Ring puckering of 1,1-dichlorosiletane

Let x measure the puckering of the four-membered ring in 1,1-dichlorosiletane (SMILES Cl[Si]1(Cl)CCC1), as mass-weighted distance from planarity along a relaxed path, in units of 2.9 √u Å. In cm⁻¹, on the whole line,

H = −2 d²/dx² + V, V = −970.1x² + 441.5x⁴ + 126x⁶.

V was fitted to MP2/def2-TZVP energies for |x| ≤ 1.4 (rms error 8 cm⁻¹); the rounded numbers define H. Bound the lowest even and odd levels, E₀ and E₁, and their difference δ. All claims are about this model, not about experiment.

Bounds, including derived ones and any figure marked "at most", are rounded outwards (lower ones down, upper ones up). Ratios and the percentage come from the printed numbers.

V has minima of −429.17 at x = ±0.903, with harmonic quantum 139.8. A tangent to V as a function of x² is an oscillator that lies under it:

V ≈ −429.8 + 0.771968x² + (646.91 + 126x²)(x² − 0.8151)².

Dropping the last term gives E₀ ≥ −428.6, from −429.80 + √(2·0.771968). That falls short of the best upper bound below by 99% of the zero-point energy, 68.30. The tangent at x² = 0.819 gives E₁ ≥ −423.7, from −434.58 + 3√(2·6.62466).

Bazley and Fox keep part of what was dropped: R² ≥ RPR for any projector P. For that take

V = −1299.779 + 816.62x² + (769.1 + 126x²)(x² − 1.3)².

Its oscillator has states |n⟩ at −1299.779 + 40.4134(2n + 1), and R = x² − 1.3 has ⟨n|R|n⟩ = 0.02474(2n + 1) − 1.3 and ⟨n + 2|R|n⟩ = 0.02474√((n + 1)(n + 2)). The rest of V is 769.1R² + 126(xR)². With P on the first N states of a given parity (in the last square, on x times those), only finitely many levels move. For N = 1, R|0⟩ = −1.275|0⟩ + 0.03499|2⟩ and xR|1⟩ = −0.1928|0⟩ − 0.2562|2⟩ + 0.01907|4⟩, so the even block is

[−3.9, −28.1, −0.5; −28.1, −1088.5, −0.6; −0.5, −0.6, −936.0],

with lowest eigenvalue at least −1090; the first unmoved even level is −774.4. The smaller of the two bounds E₀, and is still below the tangent bound. Upper ends in the table are Ritz values in the same N + 2 states.

The width, and δ, are taken from the bounds on E₀ and E₁ before rounding.

N | E₀ | width of E₀ | δ | time
1 | [−1090, −153] | 940 | ≤ 900 | 10 ms
3 | [−761, −301] | 460 | ≤ 440 | 10 ms
6 | [−366.6, −360.7] | 5.8 | ≤ 5.9 | 10 ms
9 | [−360.902, −360.861] | 0.040 | ≤ 0.039 | 20 ms
12 | [−360.8674, −360.8662] | 0.0011 | ≤ 0.0011 | 20 ms
15 | [−360.8662636, −360.8662576] | 5.9×10⁻⁶ | [2.75×10⁻⁵, 3.59×10⁻⁵] | 30 ms
18 | [−360.8662585, −360.8662583] | 1.5×10⁻⁷ | [3.021×10⁻⁵, 3.041×10⁻⁵] | 30 ms
21 | [−360.8662584, −360.8662583] | 1.0×10⁻⁹ | [3.02588×10⁻⁵, 3.02608×10⁻⁵] | 40 ms

The two brackets separate at N = 15. At N = 9 the lower bound on E₀ is off by at most 0.036 and the upper one by at most 0.0053. The last row also gives E₂ in [−232.15197, −232.15196] and E₃ in [−232.14543, −232.14542]. Since E₀ < V(0) = 0, the ground state of 1,1-dichlorosiletane dips at planarity; the higher eigenvalues of the last row's matrices show that exactly 8 levels lie below the barrier. The splitting is 907.13 to 907.20 kHz. E₃ − E₂ is 220 times δ. The semiclassical estimate 139.8·exp(−14.164)/√(eπ) = 3.38×10⁻⁵, with the barrier integral at the harmonic level, is 1.12 times δ.

With the same V and other masses, and R chosen afresh for each:

change | kinetic coefficient | N | E₀ | δ | lower end/3.02588×10⁻⁵
D for H throughout | 1.42 | 25 | [−371.399, −371.398] | [9.9315×10⁻⁷, 9.9316×10⁻⁷] | 0.0328
T for H throughout | 1.11 | 30 | [−377.975, −377.974] | [5.8130×10⁻⁸, 5.8131×10⁻⁸] | 0.00192

Gaps and ratios use the printed bounds unless stated. Intermediate decimals and uncertified values are each rounded from full precision. The final bounds are the row N = 21, and the worked block is the row N = 1.